24 spin-polarized electrons on Haldane's sphere at 2l = 48 with V₁ and V₃ repulsion

N = 24 spin-polarized electrons share the 49 orbitals of one Landau level on a sphere, a finite shell with l = 24. That is one flux quantum below the value 2l = 2 N + 1 of the anti-Pfaffian ν = 1/2 state. With n_m the number of pairs of angular momentum 2l − m (m odd), and Haldane's pseudopotentials V_m as coefficients,
H = n₁ + 0.5 n₃.
Bound the ground-state energy E.

Bounds are rounded outwards (lower ones down, upper ones up), and the certificate's constant down. Gaps come from the printed numbers.

The 24 numbers n_m ≥ 0 sum to 276. Spread evenly over the pair states they give 32.97, the mean energy of all 6.3×10¹³ states. The occupations 1100000001111111111000000000001111111111000000011 of the L_z orbitals give E ≤ 25.32. An unrestricted determinant (0.5 s) gives E ≤ 24.97. Gaps to the best upper bound are given as shares of the 8.00 gained below that mean.

Minimizing ⟨H⟩ over mean n_m, under conditions that every state obeys, bounds E from below. The rank-k density multipole has the square G_k = 24 + 2 Σ R_k(m) n_m ≥ 0, where the 6j symbol in R_k(m) = 49(−1)^m{24 24 48−m; 24 24 k} makes it a polynomial in x = (48 − m)(49 − m)/1200 − 1: R₁ = x, R₂ = (1200 x² + x − 400)/799.
The G_k with k ≤ 3 leave the bound at the trivial 0.
With G₁, …, G₄ alone, the minimum 4.42 has n₁ ≈ 4.42, n₅ ≈ 104.86, n₁₉ ≈ 41.15, n₂₁ ≈ 96.00 and n₄₇ ≈ 29.57, where R₄ ≈ 0.111, −0.395, 0.120, −0.053, 0.983 and G₁ = G₂ = G₃ = G₄ = 0. Dually, with rounded multipliers, every V_m ≥ 0.0894 + 0.3761 R₁ + 0.5255 R₂ + 0.5123 R₃ + 0.2749 R₄, and Σ R_k n_m ≥ −12, so E ≥ 276·0.0894 − 12·1.6888 ≥ 4.40.
With G₁, …, G₅ alone, the minimum 12.01 has n₁ ≈ 12.02, n₅ ≈ 83.85, n₁₅ ≈ 28.89, n₁₇ ≈ 83.99, n₃₃ ≈ 52.92 and n₃₅ ≈ 14.33, where R₅ ≈ −0.135, −0.110, −0.114, −0.278, 0.403, 0.295 and G₁ = G₂ = G₃ = G₄ = G₅ = 0. Dually, again with rounded multipliers, every V_m ≥ 0.1239 + 0.3717 R₁ + 0.5087 R₂ + 0.4948 R₃ + 0.3336 R₄ + 0.1418 R₅, so E ≥ 276·0.1239 − 12·1.8506 ≥ 11.98.
With G₁, …, G₆ alone, the minimum 12.95 has n₁ ≈ 12.96, n₅ ≈ 80.36, n₁₅ ≈ 77.83, n₁₇ ≈ 23.99, n₂₉ ≈ 42.76, n₃₁ ≈ 26.54 and n₄₇ ≈ 11.55, where R₆ ≈ −0.317, 0.210, −0.292, −0.143, −0.065, −0.263, 0.965 and G₁ = G₂ = G₃ = G₄ = G₅ = G₆ = 0.
With G₁, …, G₁₀ alone, the minimum 13.38 has n₁ ≈ 13.39, n₅ ≈ 78.02, n₁₃ ≈ 38.70, n₁₅ ≈ 31.80, n₂₁ ≈ 56.49, n₂₃ ≈ 0.274, n₃₃ ≈ 33.05, n₃₅ ≈ 20.47 and n₄₇ ≈ 3.81, where R₁₀ ≈ −0.373, −0.255, −0.194, −0.217, 0.193, −0.051, 0.310, 0.131, 0.908 and G₁ = G₂ = G₃ = G₄ = G₅ = G₆ = G₉ = G₁₀ = 0.
Each row gives the bound, and the multipole that its minimum violates most, both from unrounded n_m.
conditions | E ≥ | gap | worst multipole | time
G_k, k ≤ 3 | 0.00 | 312% | G₄ = −162 | 3 ms
G_k, k ≤ 4 | 4.42 | 257% | G₅ = −146 | 5 ms
G_k, k ≤ 5 | 12.01 | 162% | G₉ = −68 | 7 ms
G_k, k ≤ 6 | 12.95 | 150% | G₉ = −87 | 8 ms
G_k, k ≤ 8 | 12.95 | 150% | G₉ = −87 | 10 ms
G_k, k ≤ 10 | 13.38 | 145% | G₁₁ = −92 | 10 ms
G_k, k ≤ 12 | 15.27 | 121% | G₂₀ = −35 | 20 ms
G_k, k ≤ 16 | 15.61 | 117% | G₂₀ = −51 | 80 ms
G_k, k ≤ 20 | 15.96 | 113% | G₂₁ = −38 | 0.2 s
G_k, k ≤ 28 | 16.83 | 102% | G₃₉ = −4.0 | 0.2 s
G_k, k ≤ 48 | 16.84 | 102% | all ≥ 0 | 0.8 s

A rounded certificate for the full linear program subtracts
0.2227 G₁ + 0.2736 G₂ + 0.2327 G₃ + 0.1356 G₄ + 0.0467 G₅ + 0.0209 G₈ + 0.0449 G₉ + 0.0517 G₁₀ + 0.0366 G₁₁ + 0.0138 G₁₂ + 0.0153 G₁₈ + 0.0365 G₁₉ + 0.0497 G₂₀ + 0.0423 G₂₁ + 0.026 G₂₂ + 0.0084 G₂₃ + 0.0012 G₂₇ + 0.0016 G₃₈ + 0.0025 G₃₉
from H, leaving the constant −30.30480 and pair energies ≥ 0.17066. So E ≥ 276·0.17066 − 30.30480 ≥ 16.79. The best trial state's excess of 8.18 over that sits, by unrounded values, in G₃ (13%), G₄ (11%), G₁₀ (9%), G₂ (9%), G₂₀ (7%) and G₉ (7%), with the other 44% in smaller terms. The unrounded certificate, which isn't printed, proves the stronger 16.84.

For cubic O, O†O + OO† has no three-body part, so it constrains the n_m too. Its positivity for O = a†a†a† (T1: 67 blocks up to 8×8, 0.2 s) gives 20.68 (gap 54%). Adding O = a†a†a (T2: 71 blocks up to 24×24, 1 s) gives 21.64 (gap 42%). In all, 21.64 ≤ E ≤ 24.97, with the lower bound from the run with T2, whose own certificate isn't printed.

The mean n_m for m ≤ 19 at each optimum, and the structure factor from all the unrounded n_m (uncertified):
m | x | spread evenly | linear program | + T1, T2 | best trial
1 | 0.88 | 22.30 | 15.57 | 15.60 | 16.44
3 | 0.73 | 21.36 | 2.55 | 12.09 | 17.04
5 | 0.58 | 20.42 | 53.94 | 35.29 | 23.90
7 | 0.44 | 19.48 | 14.76 | 21.23 | 25.54
9 | 0.30 | 18.54 | 20.84 | 18.96 | 21.00
11 | 0.17 | 17.60 | 12.02 | 15.61 | 15.68
13 | 0.05 | 16.66 | 0 | 11.83 | 13.49
15 | −0.07 | 15.72 | 21.87 | 13.22 | 12.86
17 | −0.17 | 14.79 | 12.38 | 16.45 | 13.26
19 | −0.28 | 13.85 | 25.69 | 16.26 | 14.46
G_k/24 for k = 1, …, 12, linear program: 0, 0, 0, 0, 0, 1.90, 2.64, 0, 0, 0, 0, 0.
+ T1, T2: 0.01, 0.04, 0.09, 0.16, 0.30, 1.76, 1.14, 0.58, 0.37, 0.29, 0.36, 0.52.
Best trial: 0.04, 0.11, 0.19, 0.27, 0.35, 1.83, 0.45, 0.49, 0.53, 0.59, 0.61, 0.75.

Adding ⟨H⟩ ≤ 24.97 and extremizing each quantity proves that every ground state has 8.33 ≤ ⟨n₁⟩ ≤ 20.64, 8.43 ≤ ⟨n₃⟩ ≤ 33.27, 3.22 ≤ ⟨G₆⟩ ≤ 61.20 and G₁ ≤ 16.9. As L(L + 1) = 600 G₁, its angular momentum is L ≤ 100, out of a possible 300.